How much frustration a ferromagnet on the stacked deltoidal trihexagonal lattice survives, J = (−1, −1, −0.25, −1, J₅)

Spins 1/2 sit on the infinite stacked deltoidal trihexagonal lattice (identical layers directly above each other). Its 3D cell has six sites (A, B1 to B3, C1, C2), and B1(−1,1,0) is B1 shifted by (−1,1,0) cells. Each cell's 18 bonds form five symmetry classes:
class 1, J₁ = −1: A–B1, A–B1(−1,1,0), A–B2, A–B2(−1,0,0), A–B3, A–B3(0,1,0) (in a layer, making sheets)
class 2, J₂ = −1: B1–C1, B1–C2, B2–C1(0,1,0), B2–C2, B3–C1, B3–C2(−1,0,0) (in a layer, making sheets)
class 3, J₃ = −0.25: B1–B1(0,0,1), B2–B2(0,0,1), B3–B3(0,0,1) (between layers, making chains)
class 4, J₄ = −1: A–A(0,0,1) (between layers, making chains)
class 5, J₅ > 0: C1–C1(0,0,1), C2–C2(0,0,1) (between layers, making chains)
H = Σ J Sᵢ·Sⱼ counts each bond once, with ħ = 1. Bound J₅*, the largest J₅ at which the fully polarized state is a ground state.

Bounds are rounded outwards (lower ones down, upper ones up). Gaps come from the printed bounds.

Let p₁, p₂, p₃, p₄, p₅ average the singlet projector Π = 1/4 − S·S by class. A cell's energy exceeds the polarized state's by 6p₁ + 6p₂ + 0.75 p₃ + p₄ − 2J₅p₅. Three spins obey aΠ₁₂ + bΠ₂₃ ≥ Π₁₃/(1/a + 1/b) for a, b > 0, like conductances in series. The path C1–B3–B3(0,0,1)–C1(0,0,1) spans a class-5 bond. Sharing each ferromagnetic coupling among that path's symmetry copies gives 3/2 to each of its two class-2 bonds and 3/8 to its one class-3 bond. So J₅* ≥ 1/(2 × 2/3 + 8/3) = 1/4.

To test a magnon, tilt the spins by small angles proportional to u = 3, 5, 5, 5, 10, 10 on A, B1, B2, B3, C1, C2, changing sign with each step along the third axis. A bond's Π is then proportional to (Δu)², and by class Σ(Δu)² is 6 × 2² = 24, 6 × 5² = 150, 3 × 10² = 300, 36 and 2 × 20² = 800. So J₅* ≤ (24 + 150 + 0.25 × 300 + 36)/800 = 57/160 = 0.35625.

This optimized state lies below the polarized one for J₅ over its entry, by interval arithmetic.
state | J₅* ≤
one magnon, with Bloch phases (0°, 0°, 180°) per cell | 0.356
A search for compact bound states of two, three or four magnons found none that beats one magnon.

Spread the coefficients of 6p₁ + 6p₂ + 0.75 p₃ + p₄ − 2J₅p₅ over a cluster to make an operator W, perhaps with added terms whose weights cancel over equivalent places. If W ≥ 0, then summing its symmetry copies shows that no state lies below the polarized one, so J₅* ≥ J₅. Here is one of 12 clusters tried with tuned weights, the best trade-off of bound and simplicity in its size range:
I, a class-3 bond with eight of its ten neighbours: B1, B1(0,0,1), C1, C2, C1(0,0,1), C2(0,0,1), A, A(0,0,1), A(1,−1,0), A(1,−1,1)
The table has the best J₅ at which a search by Newton's method certified each, to 0.001, with the number of free weights in brackets.
cluster | sites | equal weights | tuned weights | added pair terms | added four-site terms | gap relative to 0.356 | seconds
I | 10 | 0.355 | none free | none free | none free | 0.28% | 0.3

At J₅ = 0.35, number the sites of I from 1 to 10 and share out these weights evenly:
Π, class 1, total 6: 6 over 1–7, 1–9, 2–8, 2–10
Π, class 2, total 6: 6 over 1–3, 1–4, 2–5, 2–6
Π, class 3, total 0.75: 0.75 over 1–2
Π, class 4, total 1: 1 over 7–8, 9–10
Π, class 5, total −0.7: −0.7 over 3–5, 4–6
Interval Cholesky factorization proves W ≥ 0.0042 outside the polarized multiplet, where it vanishes, so J₅* ≥ 0.35. The table's 0.355 comes from a separate certificate at that J₅, with equal weights.

The best lower bound is the table's entry for I with equal weights, whose certificate isn't printed. So 0.355 ≤ J₅* ≤ 0.356. The two sides are only 0.001 apart.